H₄³⁺ as a centred triangle: a lower bound from the local energy, built term by term

An electron moves around these fixed nuclei, with positions (x, y, z) in bohr:
  1: charge 1 at (0, 0, 0)
  2: charge 1 at (1.8, 0, 0)
  3: charge 1 at (−0.9, 1.56, 0)
  4: charge 1 at (−0.9, −1.56, 0)
E is the ground-state energy. In atomic units, without the constant repulsion between the nuclei, H = −∇²/2 + V, where V is the sum over the nuclei of −(charge)/(distance from the nucleus). Write Δ for ∇².
A variational calculation with many Gaussians gives E ≈ −2.1454 (computed). The task is to prove a lower bound without a basis set.

Terms that are alike share a coefficient, and are written as sums:
  Σ is over all the nuclei
  Σ_A is over nucleus 1
  Σ_B is over nuclei 2, 3 and 4
  Σ_K is over the pairs (1, 2), (1, 3) and (1, 4), 1.8 apart
Inside a sum, a is the electron's distance from the first nucleus and b from the second. So |∇a| = 1 and Δa = 2/a, and c = ∇a·∇b is the cosine of the angle between the directions to the two nuclei. Also r² = x² + y² + z².

The local energy of φ = exp(−S) is
  W = Hφ/φ = V + ΔS/2 − |∇S|²/2.
For any state ψ, integration by parts gives ⟨ψ|H − W|ψ⟩ = ∫|∇ψ − ψ∇φ/φ|²/2 ≥ 0, so E ≥ inf W (Barta's inequality). Here S must be finite inside the region. It may have cusps, but no kink across a surface, which would add a delta function to W. W is concave in the coefficients of S, so optimizing them is a convex problem with one constraint for each configuration, and only a few constraints are active. Adding a multiple of f to S changes W at the rate Δf/2 − ∇S·∇f. It can raise the best bound by at most its coefficient times the sum of these rates, weighted by the active constraints' Lagrange multipliers. Limits are for ε → 0⁺. Where W diverges, the constraint is that its leading coefficient is not negative, and the rates are those of that coefficient. The rates use the printed coefficients. Multipliers and optimized values are only computed. The multipliers add up to 1, apart from those where W diverges, and negligible ones are left out. “Proved” means that W ≥ the bound was verified for all configurations by interval arithmetic on boxes, with 1/r as a coordinate far away, and with each pole bounded through its coefficient. Proved bounds are rounded down, and the gaps and their percentages come from the bounds and E as printed.

Start with S = α Σ_A(a) + β Σ_B(a), a product of orbitals on all the nuclei. W's poles at the nuclei must not be negative, so α ≥ 1 and β ≥ 1. But far away all the ∇a are parallel, so |∇S|² tends to at least 16, and the best bound is only −8. S needs each cusp only near its own nucleus.

Each new term comes from a scan of simple ones, with additive constants sized from the variational calculation. Every candidate in turn is added, with all the coefficients roughly optimized, and one is picked by how close its bound comes to the computed E, with a penalty for a long formula. The other candidates shown are sampled afterwards, favouring those that gain, but leaving out any that beat it or nearly tie. Pairs of the candidates shown are tried too, though some may be skipped. A pair is kept only if it looks clearly better than those tried that include the term picked and have no tiny coefficient. The search also tries dropping a term that it added earlier, or changing any additive constant in it. These tries are reported only when they are adopted.

Round 1. About 100 candidates are tried for a term γf, including these:
  f = ln(2 Σ_A(exp(−a)) + Σ_B(exp(−a))).
  f = Σ_K(ln(1 + ab)), Δf = Σ_K(2a/(b(1 + ab)) + 2b/(a(1 + ab)) + 2c/(1 + ab) − a²/(1 + ab)² − b²/(1 + ab)² − 2abc/(1 + ab)²).
  f = Σ_K(ln(3 + ab)), Δf = Σ_K(2a/(b(3 + ab)) + 2b/(a(3 + ab)) + 2c/(3 + ab) − a²/(3 + ab)² − b²/(3 + ab)² − 2abc/(3 + ab)²).
  f = ln(Σ(exp(−a))), for which, with m for the sum, ∇m = Σ((−exp(−a))∇a), Δm = Σ((1 − 2/a) exp(−a)) and Δf = Δm/m − |∇m|²/m².
  f = ln(Σ(1/(5 + a))), for which, with m for the sum, ∇m = Σ((−1/(5 + a)²)∇a), Δm = Σ(2/(5 + a)³ − 2/(a(5 + a)²)) and Δf = Δm/m − |∇m|²/m².
  f = Σ_K(ab/(a + b)), Δf = Σ_K(2a/(b(a + b)) + 2b/(a(a + b)) + 2c/(a + b) − 2a(2 + c)/(a + b)² − 2b(2 + c)/(a + b)² + 4ab(1 + c)/(a + b)³).
With all the coefficients optimized again:
  f | best γ | bound
  ln(2 Σ_A(exp(−a)) + Σ_B(exp(−a))) | −1.2 | −2.20
  Σ_K(ln(1 + ab)) | 0.58 | −2.59
  Σ_K(ln(3 + ab)) | 1.6 | −2.38
  ln(Σ(exp(−a))) | −1.1 | −2.26
  ln(Σ(1/(5 + a))) | −24 | −2.46
  Σ_K(ab/(a + b)) | 0.97 | −2.59
Keep ln(2 Σ_A(exp(−a)) + Σ_B(exp(−a))), so that S = α Σ_A(a) + β Σ_B(a) + γ ln(2 Σ_A(exp(−a)) + Σ_B(exp(−a))).
With γ = −1.21, β = 0.18 and α = 0.031, E ≥ −2.2 is proved, which leaves a gap of 0.055 to the computed E.
At the optimum, the active constraints are:
  (1) (0, 0, 0.73), 0.73 from nucleus 1: multiplier 0.89
  (2) (2.16, 0, 0), 0.36 from nucleus 2: multiplier 0.11

Round 2. About 80 candidates are tried for a term δf, including these:
  f = Σ_K(ln(a + b)), Δf = Σ_K(2/(a(a + b)) + 2/(b(a + b)) − 2(1 + c)/(a + b)²).
  f = Σ_B(√(3 + a²)), Δf = Σ_B(3/√(3 + a²) − a²/((3 + a²)√(3 + a²))).
  f = ln(Σ(1/(0.5 + a²))), for which, with m for the sum, ∇m = Σ((−2a/(0.5 + a²)²)∇a), Δm = Σ(8a²/(0.5 + a²)³ − 6/(0.5 + a²)²) and Δf = Δm/m − |∇m|²/m².
  f = (x³ − 3xy²)/(3 + r²)³, Δf = −54x³/(3 + r²)⁴ + 162xy²/(3 + r²)⁴ + 48r²x³/(3 + r²)⁵ − 144r²xy²/(3 + r²)⁵.
With all the coefficients optimized again:
  f | rates at (1), (2) | weighted sum | best δ | bound
  Σ_K(ln(a + b)) | −0.33, −1.4 | −0.45 | −0.062 | −2.175
  Σ_B(√(3 + a²)) | 0.39, −1.7 | 0.16 | 0.19 | −2.177
  ln(Σ(1/(0.5 + a²))) | 0.229, −1.53 | 0.036 | 0.14 | −2.196
  (x³ − 3xy²)/(3 + r²)³ | 0, −0.024 | −0.0026 | −0.22 | −2.198
Keep Σ_K(ln(a + b)), so that S = α Σ_A(a) + β Σ_B(a) + γ ln(2 Σ_A(exp(−a)) + Σ_B(exp(−a))) + δ Σ_K(ln(a + b)).
With δ = −0.06, γ = −1.26, β = 0.175 and α = 0.092, E ≥ −2.177 is proved, which leaves a gap of 0.032.
At the optimum, the active constraints are:
  (1) (0.65, 0, 0), 0.65 from nucleus 1: multiplier 0.42
  (2) (0.21, 0.31, 0.86), 0.94 from nucleus 1: multiplier 0.38
  (3) (2.4, 0, 0), 0.60 from nucleus 2: multiplier 0.2
  (4) (ε, 0, 0), on nucleus 1: εW → α − 0.801γ + 1.67δ − 1 (to three digits), multiplier 0.024

Round 3. About 70 candidates are tried for a term ηf, including these:
  f = z²/(1 + r²), Δf = 2/(1 + r²) − 14z²/(1 + r²)² + 8r²z²/(1 + r²)³.
  f = Σ_K((a − b)³), Δf = Σ_K(−6a²/b + 30a + 6b²/a − 30b − 12ac + 12bc).
  f = ln(3 + r²), Δf = 6/(3 + r²) − 4r²/(3 + r²)².
  f = Σ_K(ln(3 + (a − b)²)), Δf = Σ_K(4(a − b)/(a(3 + (a − b)²)) − 4(a − b)/(b(3 + (a − b)²)) + 4(1 − c)/(3 + (a − b)²) + 8(a − b)²(c − 1)/(3 + (a − b)²)²).
  f = Σ_A(√(1 + a²)), Δf = Σ_A(3/√(1 + a²) − a²/((1 + a²)√(1 + a²))).
  f = Σ_K(1/(3 + ab)), Δf = Σ_K(−2a/(b(3 + ab)²) − 2b/(a(3 + ab)²) − 2c/(3 + ab)² + 2a²/(3 + ab)³ + 2b²/(3 + ab)³ + 4abc/(3 + ab)³).
  f = Σ_B(√(1 + a²)), Δf = Σ_B(3/√(1 + a²) − a²/((1 + a²)√(1 + a²))).
With all the coefficients optimized again:
  f | rates at (1), (2), (3), (4) | weighted sum | best η | bound
  z²/(1 + r²) | 0.703, −1.13, 0.148, 0 | −0.10 | no gain (meaning under about 1% of what is left to gain)
  Σ_K((a − b)³) | 0.044, −10, −14, 29 | −5.9 | −0.00056 | −2.1732
  ln(3 + r²) | 0.50, 0.057, −0.77, 0 | 0.078 | 0.066 | −2.1728
  Σ_K(ln(3 + (a − b)²)) | 0.38, 0.58, −0.67, −1.7 | 0.21 | 0.078 | −2.1618
  Σ_A(√(1 + a²)) | 0.70, 0.075, −1.2, 0 | 0.083 | 0.044 | −2.1734
  Σ_K(1/(3 + ab)) | −0.13, 0.16, 0.25, −0.60 | 0.042 | 0.079 | −2.1730
  Σ_B(√(1 + a²)) | 1.28, −0.0230, −2.25, 0 | 0.079 | 0.046 | −2.1723
Keep Σ_K(ln(3 + (a − b)²)), so that S = α Σ_A(a) + β Σ_B(a) + γ ln(2 Σ_A(exp(−a)) + Σ_B(exp(−a))) + δ Σ_K(ln(a + b)) + η Σ_K(ln(3 + (a − b)²)).
With η = 0.08, δ = −0.095, γ = −1.446, β = 0.11 and α = 0.15, E ≥ −2.1625 is proved, which leaves a gap of 0.017.
At the optimum, the active constraints are:
  (1) (0, 0, 0.82), 0.82 from nucleus 1: multiplier 0.43
  (2) (1.13, 0, 0), 0.67 from nucleus 2: multiplier 0.2
  (3) (2.6, 0, 0), 0.80 from nucleus 2: multiplier 0.2
  (4) (0.48, 0, 0), 0.48 from nucleus 1: multiplier 0.17

Round 4. About 60 candidates are tried for a term ζf, including these:
  f = Σ_K((a − b)³).
  f = 1/(0.3 + r²), Δf = 8r²/(0.3 + r²)³ − 6/(0.3 + r²)².
  f = Σ_K(1/(a² + b²)), Δf = Σ_K(−12/(a² + b²)² + 8a²/(a² + b²)³ + 8b²/(a² + b²)³ + 16abc/(a² + b²)³).
  f = Σ_A(ln(0.3 + a)), Δf = Σ_A(2/(a(0.3 + a)) − 1/(0.3 + a)²).
With all the coefficients optimized again:
  f | rates at (1), (2), (3), (4) | weighted sum | best ζ | bound
  Σ_K((a − b)³) | −12, 6.0, −10, 2.5 | −5.5 | −0.0011 | −2.1586
  1/(0.3 + r²) | 1.9, 0.49, 0.20, −1.4 | 0.72 | 0.0038 | −2.1604
  Σ_K(1/(a² + b²)) | 0.46, −1.6, 0.33, −1.3 | −0.28 | −0.031 | −2.1568
  Σ_A(ln(0.3 + a)) | −0.42, 0.072, −0.54, 0.70 | −0.16 | −0.0053 | −2.1610
Keep Σ_K(1/(a² + b²)), so that S = α Σ_A(a) + β Σ_B(a) + γ ln(2 Σ_A(exp(−a)) + Σ_B(exp(−a))) + δ Σ_K(ln(a + b)) + η Σ_K(ln(3 + (a − b)²)) + ζ Σ_K(1/(a² + b²)).
With ζ = −0.03, η = 0.06, δ = −0.137, γ = −1.426, β = 0.1178 and α = 0.19, E ≥ −2.1572 is proved, which leaves a gap of 0.012.
At the optimum, the active constraints are:
  (1) (0, 0, 1), 1.0 from nucleus 1: multiplier 0.4
  (2) (0.34, 0.59, 0), 0.68 from nucleus 1: multiplier 0.28
  (3) (1.27, 0, 0), 0.53 from nucleus 2: multiplier 0.17
  (4) (2.6, 0, 0), 0.80 from nucleus 2: multiplier 0.15
  (5) (ε, 0, 0), on nucleus 1: εW → α − 0.801γ + 1.67δ − 1.73η − 1 (to three digits), multiplier 0.13

Round 5. About 55 candidates are tried for a term κf, including these:
  f = Σ_K(1/(a + b)), Δf = Σ_K(−2/(a(a + b)²) − 2/(b(a + b)²) + 4(1 + c)/(a + b)³).
  f = ln(Σ(1/(0.5 + a)⁴)), for which, with m for the sum, ∇m = Σ((−4/(0.5 + a)⁵)∇a), Δm = Σ(20/(0.5 + a)⁶ − 8/(a(0.5 + a)⁵)) and Δf = Δm/m − |∇m|²/m².
  f = Σ_K(ln(1 + (a − b)²)), Δf = Σ_K(4(a − b)/(a(1 + (a − b)²)) − 4(a − b)/(b(1 + (a − b)²)) + 4(1 − c)/(1 + (a − b)²) + 8(a − b)²(c − 1)/(1 + (a − b)²)²).
  f = ln(Σ(exp(−2a))), for which, with m for the sum, ∇m = Σ((−2 exp(−2a))∇a), Δm = Σ((4 − 4/a) exp(−2a)) and Δf = Δm/m − |∇m|²/m².
  f = z²/(1 + r²).
One more from the sample is left out, because its weighted sum of rates is unreliable.
With all the coefficients optimized again:
  f | rates at (1), (2), (3), (4), (5) | weighted sum | best κ | bound
  Σ_K(1/(a + b)) | 0.46, −0.044, −0.79, 0.43, −0.93 | −0.019 | −0.019 | −2.1566
  ln(Σ(1/(0.5 + a)⁴)) | 2.0, 1.0, −3.9, 2.8, −7.9 | −0.19 | no gain
  Σ_K(ln(1 + (a − b)²)) | 0.38, 0.011, −1.6, −0.70, −2.5 | −0.55 | −0.0074 | −2.1546
  ln(Σ(exp(−2a))) | 1.03, −0.0662, −2.37, 1.11, −1.85 | −0.083 | −0.019 | −2.1556
  z²/(1 + r²) | −1.4, 0.68, 0.38, 0.13, 0 | −0.29 | −0.0045 | −2.1559
Keep Σ_K(ln(1 + (a − b)²)), so that S = α Σ_A(a) + β Σ_B(a) + γ ln(2 Σ_A(exp(−a)) + Σ_B(exp(−a))) + δ Σ_K(ln(a + b)) + η Σ_K(ln(3 + (a − b)²)) + ζ Σ_K(1/(a² + b²)) + κ Σ_K(ln(1 + (a − b)²)).
With κ = −0.007, ζ = −0.02, η = 0.092, δ = −0.118, γ = −1.454, β = 0.106 and α = 0.173, E ≥ −2.1548 is proved, which leaves a gap of 0.0094.

So far, S = 0.173 Σ_A(a) + 0.106 Σ_B(a) − 1.454 ln(2 Σ_A(exp(−a)) + Σ_B(exp(−a))) − 0.118 Σ_K(ln(a + b)) + 0.092 Σ_K(ln(3 + (a − b)²)) − 0.02 Σ_K(1/(a² + b²)) − 0.007 Σ_K(ln(1 + (a − b)²))
gives E ≥ −2.1548. The gap is 0.44% of the binding energy, −E.

The search went further. Those steps are left out, as each gained little or was not proved, but they did lead to a better bound. The best one proved is E ≥ −2.153, which leaves a gap of 0.0076, and comes from
  S = 0.1273 Σ_A(a) + 0.1097 Σ_B(a) − 1.466 ln(2 Σ_A(exp(−a)) + Σ_B(exp(−a))) − 0.075 Σ_K(ln(a + b)) + 0.08 Σ_K(ln(3 + (a − b)²)) − 0.006 Σ_K(1/(a² + b²)) − 0.004 Σ_K(ln(1 + (a − b)²)) − 0.056z²/(3 + r²)² + 0.03 ln(Σ(1/(2 + a)⁴)).